An octomino in the magnetic field B = 2.5

· ■ · ·
■ ■ ■ ·
■ ■ ■ ■

These unit squares have the origin at the picture's lower left corner. Bound the lowest eigenvalue λ₁ of the continuum (−i∇ − A)², with curl A = B and hard walls.

Bounds, including that on |A|, are rounded outwards (lower ones down, upper ones up). Percentages come from the printed bounds.

The flux is 2.5×8/2π = 3.18 quanta. Take A = B(−0.5y + 0.5, 0.5x − 1).

hull corner | A/B | squared
(0, 0) | (0.5, −1) | 1.25
(4, 0) | (0.5, 1) | 1.25
(4, 1) | (0, 1) | 1
(2, 3) | (−1, 0) | 1
(1, 3) | (−1, −0.5) | 1.25
(0, 2) | (−0.5, −1) | 1.25

So |A| ≤ 1.12B, and by the triangle inequality no √λₙ moves faster than 1.12 per unit of B. If the bound so carried for level n exceeds Ritz value n − 1, Lehmann–Goerisch restores tight lower bounds below n. Each step thus spends at least one level. At B = 0, where Lehmann–Goerisch starts the chain from Liu's bound on a higher level, 3.2235 ≤ λ₁ ≤ 3.2239. Each row carries one bound to the next field, checks it against the Ritz value below it, and encloses λ₁ there.

at the old B | new B | carried bound | Ritz | λ₁
λ₂₇ ≥ 50.60 | 0.02 | (√50.60 − 0.0224)² ≥ 50.28 | λ₂₆ ≤ 49.41 | 3.223 to 3.224
λ₂₃ ≥ 46.24 | 0.08 | (√46.24 − 0.0672)² ≥ 45.33 | λ₂₂ ≤ 43.85 | 3.224 to 3.225
λ₁₉ ≥ 41.45 | 0.2 | (√41.45 − 0.1344)² ≥ 39.73 | λ₁₈ ≤ 38.75 | 3.227 to 3.228
λ₁₈ ≥ 38.43 | 0.26 | (√38.43 − 0.0672)² ≥ 37.60 | λ₁₇ ≤ 36.69 | 3.230 to 3.231
λ₁₇ ≥ 36.36 | 0.38 | (√36.36 − 0.1344)² ≥ 34.75 | λ₁₆ ≤ 34.19 | 3.237 to 3.238
λ₁₆ ≥ 33.94 | 0.4 | (√33.94 − 0.0224)² ≥ 33.67 | λ₁₅ ≤ 33.21 | 3.239 to 3.240
λ₁₅ ≥ 32.91 | 0.62 | (√32.91 − 0.2464)² ≥ 30.14 | λ₁₄ ≤ 29.78 | 3.260 to 3.262
λ₁₄ ≥ 29.56 | 0.7 | (√29.56 − 0.0896)² ≥ 28.59 | λ₁₃ ≤ 28.22 | 3.271 to 3.272
λ₁₃ ≥ 28.02 | 0.8 | (√28.02 − 0.112)² ≥ 26.84 | λ₁₂ ≤ 26.41 | 3.285 to 3.287
λ₁₂ ≥ 26.25 | 0.94 | (√26.25 − 0.1568)² ≥ 24.66 | λ₁₁ ≤ 24.43 | 3.309 to 3.310
λ₁₁ ≥ 24.19 | 1.08 | (√24.19 − 0.1568)² ≥ 22.67 | λ₁₀ ≤ 22.48 | 3.336 to 3.338
λ₁₀ ≥ 22.28 | 1.18 | (√22.28 − 0.112)² ≥ 21.23 | λ₉ ≤ 21.13 | 3.358 to 3.359
λ₉ ≥ 20.99 | 1.46 | (√20.99 − 0.3136)² ≥ 18.21 | λ₈ ≤ 18.05 | 3.429 to 3.430
λ₈ ≥ 18.00 | 1.66 | (√18.00 − 0.224)² ≥ 16.14 | λ₇ ≤ 16.01 | 3.489 to 3.490
λ₇ ≥ 15.94 | 1.74 | (√15.94 − 0.0896)² ≥ 15.23 | λ₆ ≤ 15.02 | 3.514 to 3.516
λ₆ ≥ 14.97 | 2 | (√14.97 − 0.2912)² ≥ 12.80 | λ₅ ≤ 12.58 | 3.606 to 3.608
λ₅ ≥ 12.51 | 2.12 | (√12.51 − 0.1344)² ≥ 11.57 | λ₄ ≤ 11.41 | 3.653 to 3.654
λ₄ ≥ 11.35 | 2.4 | (√11.35 − 0.3136)² ≥ 9.335 | λ₃ ≤ 9.139 | 3.771 to 3.772
λ₃ ≥ 9.083 | 2.5 | (√9.083 − 0.112)² ≥ 8.420 | λ₂ ≤ 6.106 | 3.81647 to 3.81699

After 19 steps with 1236 quintic functions (8.9 s), 3.81647 ≤ λ₁ ≤ 3.81699, a width of 0.088% of the magnetic shift, which is about 3.81699 − 3.2235 = 0.59349. Also 6.103 ≤ λ₂ ≤ 6.106. The Landau bound λ₁ ≥ B reaches 65% of λ₁, and the diamagnetic bound, which is the field-free 3.2235, reaches 84%. Uncertified, the field-free state has the position covariance C ≈ [0.295, −0.010; −0.010, 0.161], so its shift B² det C/tr C ≈ 0.650 in the best linear gauge is 1.10 times the true one.